Ground-state bootstrap of three coupled Kerr oscillators with three-photon driving

Bosonic modes a, b and c have, with no cut-off on the number of quanta,
  H = a†²a² − 3a†a − 0.25(a†³ + a³) + b†²b² − 3b†b − 0.25(b†³ + b³) + c†²c² − 3c†c − 0.25(c†³ + c³) + 0.5(a†b + b†a) + 0.5(a†c + c†a).
Bound its lowest eigenvalue E₀ on both sides.

Bounds, including derived ones, are rounded outwards (lower ones down, upper ones up). Widths and growth factors come from the printed numbers.

H conserves a†a + b†b + c†c modulo 3. Means are taken in a ground state, averaged over all phase rotations that fix H, (b, c) → (c, b) and complex conjugation, so they are real. The equations of motion are
  [a, H] = 2a†a² − 0.75a†² − 3a + 0.5b + 0.5c
  [b, H] = 2b†b² − 0.75b†² + 0.5a − 3b
  [c, H] = 2c†c² − 0.75c†² + 0.5a − 3c
Stationarity, ⟨[O, H]⟩ = 0, gives
  O = a†b: −2⟨a†b†a²⟩ + 2⟨b†²ab⟩ + 0.75⟨a²b⟩ − 0.75⟨ab²⟩ + 0.5⟨a†a⟩ − 0.5⟨b†b⟩ − 0.5⟨c†b⟩ = 0
  O = a³: 6⟨a†a⁴⟩ − 2.25⟨a†²a²⟩ − 3⟨a³⟩ + 1.5⟨a²b⟩ + 1.5⟨a²c⟩ − 4.5⟨a†a⟩ − 1.5 = 0
  O = b³: 6⟨b†b⁴⟩ − 2.25⟨b†²b²⟩ + 1.5⟨ab²⟩ − 3⟨b³⟩ − 4.5⟨b†b⟩ − 1.5 = 0
  O = c³: 6⟨c†c⁴⟩ − 2.25⟨c†²c²⟩ + 1.5⟨ac²⟩ − 3⟨c³⟩ − 4.5⟨c†c⟩ − 1.5 = 0
  O = c†a: 2⟨a†c†a²⟩ − 2⟨c†²ac⟩ − 0.75⟨a²c⟩ + 0.75⟨ac²⟩ − 0.5⟨a†a⟩ + 0.5⟨c†b⟩ + 0.5⟨c†c⟩ = 0
No operator lowers the ground energy, so ⟨O†[H, O]⟩ ≥ 0:
  O = a: −2⟨a†²a²⟩ + 0.75⟨a³⟩ + 3⟨a†a⟩ − 0.5⟨b†a⟩ − 0.5⟨c†a⟩ ≥ 0
  O = a†: 2⟨a†²a²⟩ − 0.75⟨a³⟩ + ⟨a†a⟩ + 0.5⟨b†a⟩ + 0.5⟨c†a⟩ − 3 ≥ 0
  O = b: −2⟨b†²b²⟩ + 0.75⟨b³⟩ − 0.5⟨b†a⟩ + 3⟨b†b⟩ ≥ 0
  O = b†: 2⟨b†²b²⟩ − 0.75⟨b³⟩ + 0.5⟨b†a⟩ + ⟨b†b⟩ − 3 ≥ 0
  O = a†a: 2.25⟨a³⟩ − 0.5⟨b†a⟩ − 0.5⟨c†a⟩ ≥ 0
  O = a†b: 2⟨a†²b†a²b⟩ − 2⟨a†b†²ab²⟩ − 0.75⟨b†a³b⟩ + 0.75⟨a†ab³⟩ − 0.5⟨a†b†a²⟩ + 4⟨a†b†ab⟩ + 0.5⟨b†²ab⟩ + 0.5⟨b†c†ab⟩ − 2⟨b†²b²⟩ + 0.75⟨b³⟩ − 0.5⟨b†a⟩ ≥ 0

By themselves, squares O†O with O above degree 2 add nothing, since their leading terms can't cancel. They count in the rows that impose both ⟨O†O⟩ ≥ 0 and ⟨O†[H, O]⟩ ≥ 0. The table has the least and greatest ⟨H⟩ that the constraints allow, for all O up to a degree, from exactly checked semidefinite duals. The width between them is relative to 2.74, the best upper bound's gain over the best coherent state, whose energy is about −12.989.

constraints | free moments | lower | upper | width | seconds
squares only | 23 | −19.16 | none | — | 0.09
both, degree 2 | 46 | −19.16 | −3.56 | 5.7 | 0.2
both, degree 3 | 171 | −16.10 | −6.31 | 3.6 | 4

A trial state with 18 oscillator states a mode gives E₀ ≤ −15.73. With constraints left out at degree 3, each bound's distance from the opposite end of the best interval, [−16.10, −15.73], grows by the factor in brackets:

restriction | lower | upper
O above degree 2 only annihilates | −17.38 (×4.5) | −3.56 (×1.3)
O above degree 2 has at most one creation operator | −17.08 (×3.6) | −3.74 (×1.3)
no O above degree 2 mixes modes | −16.59 (×2.3) | −5.94 (×1.0)
⟨O†[H, O]⟩ ≥ 0 only to degree 2, stationarity kept | −16.24 (×1.4) | −3.74 (×1.3)
⟨O†O⟩ only to degree 2 | −19.16 (×9.3) | −6.21 (×1.0)

With ⟨H⟩ at most the trial state's energy, the constraints bound other means, beside uncertified values.

mean of | certified at degree 3 | an optimum with squares only
a†a | [2.17, 2.81] | 2.89
b†b | [2.09, 2.64] | 2.76
a†²a² | [3.3, 6.1] | 5.76
a†b + b†a | [−4.4, −2.7] | −3.55
a†b†ab | [4.6, 7.0] | 7.87

The best coherent state, rounded to a = 1.5 − 0.3i, b = −0.9 + 1.2i and c = −0.9 + 1.2i, gives E₀ ≤ −12.983. On the Fock states |1, 3, 3⟩, |2, 2, 3⟩, |2, 3, 2⟩, |3, 1, 3⟩, |3, 2, 2⟩,
  H = [−9, 0.5√6, 0.5√6, 0, 0; 0.5√6, −11, 0, 0.5√6, 1.5; 0.5√6, 0, −11, 0, 1.5; 0, 0.5√6, 0, −9, 0; 0, 1.5, 1.5, 0, −11],
and the vector (0.46, −0.92, −0.8, 0.25, 1) gives E₀ ≤ −13.5. The ratio ⟨a†²a²⟩/⟨a†a⟩² is in [0.41, 1.30], which doesn't decide between bunching and antibunching.